Effective mass along ∇x from the ground state's density, in an orthorhombic lattice with space group Pban

In the infinite continuum, H = −∇² + (∇²√ρ)/√ρ has ground state √ρ, where

ρ = 1 − 0.15 C₁ − 0.4 C₂ + 0.3 C₃
C₁ = cos z
C₂ = sin x sin y
C₃ = cos x sin 2y sin z

The coordinates are the phases of the reciprocal basis vectors, in which ∇² = ∂x² + 0.75∂y² + 1.25∂z². For small k along ∇x the lowest band is φ|k|². Bound φ = m/m*, which is also a mean-field condensate's superfluid fraction at this density.

Bounds are rounded outwards (lower ones down, upper ones up). Percentages come from the printed numbers.

For periodic u, the state √ρ exp(iκ(x + u)) has energy κ²J, where J = ⟨ρ|∇(x + u)|²⟩ is a mean over the cell. The best u is exact to order κ², so φ = min J. Subdividing the cell proves 0.44 ≤ ρ ≤ 1.56, so φ ≥ 0.44. By Cauchy–Schwarz, any conserved current also gives a lower bound. A uniform one gives φ ≥ 1/⟨1/ρ⟩ ≥ 0.93, and straight streamlines (Leggett) the mean of each line's harmonic mean, φ ≥ 0.94. At fixed x, ρ averages to 1, so no u(x) improves on φ ≤ 1.

Any u has a residual r = ∇·ρ∇(x + u), and correcting it would lower J by exactly ⟨r (−∇·ρ∇)⁻¹ r⟩. Replacing ρ there by its extremes puts the minimum between J − R/0.44 and J − R/1.56, where R = ⟨r (−∇²)⁻¹ r⟩. These 13 waves are needed, with −∇²f = tf:

wave | t | mean square
f₁ = cos x sin y | 1.75 | 1/4
f₂ = sin x sin 2y sin z | 5.25 | 1/8
f₃ = cos y sin z | 2 | 1/4
f₄ = cos x sin y cos z | 3 | 1/8
f₅ = sin 2x | 4 | 1/2
f₆ = cos 2x cos y sin z | 6 | 1/8
f₇ = sin 2x cos 2y | 7 | 1/4
f₈ = cos 3y sin z | 8 | 1/4
f₉ = sin 2x cos 2z | 9 | 1/4
f₁₀ = sin x sin 2y sin 2z | 9 | 1/8
f₁₁ = cos 2x cos 3y sin z | 12 | 1/8
f₁₂ = sin 2x cos 4y | 16 | 1/4
f₁₃ = sin 2x cos 4y cos 2z | 21 | 1/8

∇x·∇C₁ = 0, ∇x·∇C₂ = f₁ and ∇x·∇C₃ = −f₂. So u = 0 has r = −0.4 f₁ − 0.3 f₂ and R = 0.4²×(1/4)/1.75 + 0.3²×(1/8)/5.25 ≈ 0.02500, giving 0.943 ≤ φ ≤ 0.984. Next vary u in f₁ and f₂.

−∇·(C₁∇f₁) = (7/4) f₄
−∇·(C₂∇f₁) = (1/2) f₅ − (7/8) f₇
−∇·(C₃∇f₁) = −(3/16) f₃ + (5/16) f₆ − (9/16) f₈ − (17/16) f₁₁
−∇·(C₁∇f₂) = (13/4) f₁₀
−∇·(C₂∇f₂) = (11/16) f₃ − (19/16) f₆ − (23/16) f₈ + (31/16) f₁₁
−∇·(C₃∇f₂) = (1/4) f₅ − (9/16) f₉ − f₁₂ + (21/16) f₁₃

With coefficients c₁ and c₂, J = 1 + 0.2 c₁ + 0.075 c₂ + 0.4375 c₁² + 0.65625 c₂². Near its minimum, u = −0.23 f₁ − 0.06 f₂ has J ≈ 0.97501 and
r = 0.0025 f₁ + 0.015 f₂ − 0.0294375 f₃ − 0.060375 f₄ − 0.0415 f₅ + 0.0500625 f₆ + 0.0805 f₇ − 0.0043125 f₈ − 0.010125 f₉ − 0.02925 f₁₀ − 0.1198125 f₁₁ − 0.018 f₁₂ + 0.023625 f₁₃.
Then R ≈ 0.000939 (its largest parts being 25% from f₇, 23% from f₅ and 16% from f₄), so 0.9728 ≤ φ ≤ 0.9745. The best u has the symmetry of ∇x·∇ρ, and all such waves up to a cutoff give:

symmetrized waves in u | J ≤ | φ ≥ | φ ≤ | width/(1 − φ) | time
6 with t ≤ 5.25 | 0.97452 | 0.97345 | 0.97422 | 3.0% | 3 ms
16 with t ≤ 9 | 0.97420 | 0.97378 | 0.97408 | 1.2% | 2 ms
37 with t ≤ 17 | 0.974009 | 0.973985 | 0.974003 | 0.069% | 13 ms
82 with t ≤ 28 | 0.9739982 | 0.9739962 | 0.9739977 | 0.0058% | 15 ms
183 with t ≤ 48 | 0.97399724 | 0.97399716 | 0.97399722 | 0.00023% | 13 ms

So 1.02669697 ≤ m*/m ≤ 1.02669704. Second order in ρ − 1 gives 1 − 0.02500, which is provably too high, by about 3.9% of 1 − φ. Along ∇y, φ lies in [0.9756, 0.9757], so that direction is lighter. Along ∇z, φ lies in [0.9856, 0.9857], so that direction is lighter.

Changing the modulation gives:

ρ | second order | certified φ
1 − 0.075 C₁ − 0.2 C₂ + 0.15 C₃ | 0.9938 | [0.9936, 0.9937]
1 − 0.4 C₂ + 0.3 C₃ | 0.9750 | [0.9741, 0.9742]
1 − 0.15 C₁ + 0.3 C₃ | 0.9979 | [0.9978, 0.9979]
1 − 0.15 C₁ − 0.4 C₂ | 0.9771 | [0.9764, 0.9765]